A quantum dot of 24 unit cubes in three layers

Layer 1:
· A · · ·
· B · · ·
C D · · ·
E F · · ·
G H · · ·

Layer 2:
· · · · ·
I J K · ·
L M N O P
Q R S · ·
T U · · ·

Layer 3:
· · · · ·
· · · · ·
V · · · ·
W X · · ·
· · · · ·

Layers are stacked along z, with x to the right and y up the page. Bound the lowest eigenvalue λ of the continuum −∇² in the union of A to X, with ψ = 0 on its surface. Which shared faces matter most to the lower bound?

Bounds are rounded outwards (lower ones down, upper ones up). Gaps and losses come from the printed bounds.

Enlarging the dot lowers λ, so the enclosing 5×5×3 box gives λ ≥ π²(1/25 + 1/25 + 1/9) ≥ 1.886. The ball of the same volume 24, with a radius just under 1.7895, lies lower too (Faber–Krahn), so λ ≥ π²/1.7895² ≥ 3.082. Along a wall-to-wall chord of length ℓ, the kinetic energy is at least π²/ℓ² per unit probability. Summed over the axis-parallel chords through a point, 1/ℓ² is 1/25 + 1/16 + 1/9 = 769/3600 in L; 1/16 + 1/9 + 1/9 = 41/144 in Q and R; 1/25 + 1/16 + 1/4 = 141/400 in M; 1/25 + 1/9 + 1/4 = 361/900 in F; 1/16 + 1/9 + 1/4 = 61/144 in J; 1/9 + 1/9 + 1/4 = 17/36 in C and E; and no less in A, B, D, G, H, I, K, N, O, P, S, T, U, V, W and X. So λ ≥ 769π²/3600 ≥ 2.108.

A plane section, which costs at least its own lowest level (certified separately), can replace two of the chords. Each cube then pays for its section and for the chord normal to it.

normal | sections and their lower bounds | a cheapest cube | λ ≥
x | CEGILQTVW 2.57; ABDFHJMRUX 2.86; KNS 10.96; O, P 19.73 | L: 2.57 + π²/25 | 2.96
y | EFQRSWX 3.26; CDLMNOPV 4.47; GHTU 4.93; BIJK 8.10; A 19.73 | F: 3.26 + π²/25 | 3.65
z | IJKLMNOPQRSTU 1.88; ABCDEFGH 3.49; VWX 9.58 | L: 1.88 + π²/9 | 2.97

The inscribed 2×3×2 box CDEFGHLMQRTU gives λ ≤ 11π²/18 ≤ 6.032. A better trial state mixes the normalized ground states of four boxes, each extended by zero: u₁ on CDEFGHLMQRTU (2×3×2, level 6.032), u₂ on IJKLMNQRS (3×3×1, level 12.07), u₃ on CELQVW (1×2×3, level 13.44) and u₄ on EFQRWX (2×1×3, level 13.44). Where they overlap, (∫uᵢuⱼ, ∫∇uᵢ·∇uⱼ) is (0.296, 1.09) for u₁u₂; (0.394, 1.84) for u₁u₃; (0.580, 2.71) for u₁u₄; (0.207, 0.684) for u₂u₃ and u₂u₄; (0.360, 2.18) for u₃u₄. These are rounded to the safe side, and ψ = 20u₁ + 2u₂ + u₃ + 2u₄ has ∫ψ² ≥ 498.764 and ∫|∇ψ|² ≤ 2922.808, so λ ≤ 5.861.

Hersch's method gives each shared face its own number p, and adds p∫ψ² over that face to the energy on one side and −p∫ψ² on the other, which changes nothing in total. Each cube then separates into intervals with these Robin coefficients at their ends (∞ at walls), and λ is at least the lowest cube's level. The table gives each interval's two coefficients and its ground state, with rounded constants and coordinates measured within the cube, and adds up the exact levels, each rounded down.

cube | x ends: ground state | y | z | level ≥
A | (∞, ∞): sin(πx) | (−3.8, ∞): sinh(3.80(1−y)) | (∞, ∞): sin(πz) | 9.86 − 14.42 + 9.86 = 5.30
B | (∞, ∞): sin(πx) | (−2.1, 3.8): sinh(2.08(1−y) + 0.61) | (∞, −1.2): sinh(0.790z) | 9.86 − 4.34 − 0.63 = 4.89
C | (∞, −0.5): sin(1.17x) | (−0.2, ∞): sin(1.43(1−y)) | (∞, −0.4): sin(1.26z) | 1.35 + 2.05 + 1.59 = 4.99
D | (0.5, ∞): sin(1.84(1−x)) | (−0.3, 2.1): sin(0.847(1−y) + 0.38) | (∞, −0.7): sin(0.921z) | 3.37 + 0.71 + 0.84 = 4.92
E | (∞, −0.2): sin(1.43x) | (0.7, 0.2): cos(0.889y − 0.67) | (∞, −0.2): sin(1.43z) | 2.05 + 0.78 + 2.05 = 4.88
F | (0.2, ∞): sin(1.69(1−x)) | (0.8, 0.3): cos(0.981y − 0.68) | (∞, −0.6): sin(1.05z) | 2.85 + 0.96 + 1.10 = 4.91
G | (∞, −0.1): sin(1.50x) | (∞, −0.7): sin(0.921y) | (∞, −0.3): sin(1.35z) | 2.26 + 0.84 + 1.82 = 4.92
H | (0.1, ∞): sin(1.63(1−x)) | (∞, −0.8): sin(0.759y) | (∞, −0.3): sin(1.35z) | 2.66 + 0.57 + 1.82 = 5.05
I | (∞, −0.7): sin(0.921x) | (−2.4, ∞): sinh(2.36(1−y)) | (∞, ∞): sin(πz) | 0.84 − 5.56 + 9.86 = 5.14
J | (0.7, 2.2): sin(1.44(1−x) + 0.58) | (−1.4, ∞): sinh(1.14(1−y)) | (1.2, ∞): sin(2.09(1−z)) | 2.08 − 1.31 + 4.37 = 5.14
K | (−2.2, ∞): sinh(2.14(1−x)) | (−1.1, ∞): sinh(0.553(1−y)) | (∞, ∞): sin(πz) | −4.58 − 0.31 + 9.86 = 4.97
L | (∞, 0.1): sin(1.63x) | (−0.4, 2.4): sin(0.783(1−y) + 0.32) | (0.4, 2.2): sin(1.32(1−z) + 0.54) | 2.66 + 0.61 + 1.75 = 5.02
M | (−0.1, 2.2): sin(1.03(1−x) + 0.44) | (−0.5, 1.4): sin(0.392(1−y) + 0.27) | (0.7, ∞): sin(1.92(1−z)) | 1.07 + 0.15 + 3.68 = 4.90
N | (−2.2, 3.8): sinh(2.19(1−x) + 0.65) | (−0.5, 1.1): sin(0.204(1−y) + 0.18) | (∞, ∞): sin(πz) | −4.78 + 0.04 + 9.86 = 5.12
O | (−3.8, 3.8): exp(−3.8x) | (∞, ∞): sin(πy) | (∞, ∞): sin(πz) | −14.44 + 9.86 + 9.86 = 5.28
P | (−3.8, ∞): sinh(3.80(1−x)) | (∞, ∞): sin(πy) | (∞, ∞): sin(πz) | −14.42 + 9.86 + 9.86 = 5.30
Q | (∞, 0): sin(πx/2) | (1, 0.4): cos(1.09y − 0.74) | (0.2, 1.7): cos(1.15z − 0.17) | 2.46 + 1.19 + 1.31 = 4.96
R | (0, 2.9): cos(1.18x) | (1.3, 0.5): cos(1.21y − 0.82) | (0.6, 2.5): sin(1.44(1−z) + 0.52) | 1.40 + 1.46 + 2.07 = 4.93
S | (−2.9, ∞): sinh(2.88(1−x)) | (∞, 0.5): sin(1.84y) | (∞, ∞): sin(πz) | −8.31 + 3.37 + 9.86 = 4.92
T | (∞, −0.2): sin(1.43x) | (∞, −1): y | (0.3, ∞): sin(1.74(1−z)) | 2.05 + 3.03 = 5.08
U | (0.2, ∞): sin(1.69(1−x)) | (∞, −1.3): sinh(0.978y) | (0.3, ∞): sin(1.74(1−z)) | 2.85 − 0.96 + 3.03 = 4.92
V | (∞, ∞): sin(πx) | (−1.1, ∞): sinh(0.553(1−y)) | (−2.2, ∞): sinh(2.14(1−z)) | 9.86 − 0.31 − 4.58 = 4.97
W | (∞, 0.4): sin(1.79x) | (∞, 1.1): sin(2.06y) | (−1.7, ∞): sinh(1.55(1−z)) | 3.20 + 4.24 − 2.42 = 5.02
X | (−0.4, ∞): sin(1.26(1−x)) | (∞, ∞): sin(πy) | (−2.5, ∞): sinh(2.46(1−z)) | 1.59 + 9.86 − 6.08 = 5.37

Hence λ ≥ 4.88, set by E, which beats the planes' 3.65. Subdividing tightens this. Each row below uses the optimal p on its grid for the lower bound, and Rayleigh–Ritz with piecewise triquadratic functions for the upper one. Graded parts grow as 1:3:5 from both ends.

parts per side | numbers p | functions | lower | upper | gap/upper | time
1 | 38 | 81 | 4.96 | 5.42 | 8.5% | 20 ms
2 equal | 440 | 1043 | 5.07 | 5.34 | 5.1% | 0.1 s
4 equal | 4064 | 10215 | 5.17 | 5.31 | 2.6% | 1.8 s
4 graded | 4064 | 10215 | 5.215 | 5.301 | 1.6% | 2.0 s
6 graded | 14328 | 36731 | 5.251 | 5.295 | 0.83% | 20 s

The undivided cubes give 4.969 with optimal p. Here one face at a time is held at p = 0, a plain Neumann cut, and the others are re-optimized.

face | size of its best p | λ ≥ | loss
R–X | 2.59 | 4.616 | 0.353
R–S | 2.91 | 4.635 | 0.334
R–U | 1.31 | 4.787 | 0.182
Q–W | 1.72 | 4.809 | 0.160
M–N | 2.22 | 4.831 | 0.138
L–V | 2.18 | 4.847 | 0.122
I–L | 2.42 | 4.873 | 0.096
Q–T | 1.08 | 4.873 | 0.096
D–M | 0.71 | 4.882 | 0.087
J–M | 1.45 | 4.897 | 0.072
M–R | 0.53 | 4.904 | 0.065
F–R | 0.50 | 4.905 | 0.064
B–D | 2.10 | 4.906 | 0.063
F–H | 0.75 | 4.936 | 0.033

No other face costs more than the last row. The largest p, 3.85 at A–B (tied with one other), isn't the most needed: its two cubes hold 0.2% of the best trial state, and those of R–X hold 20%.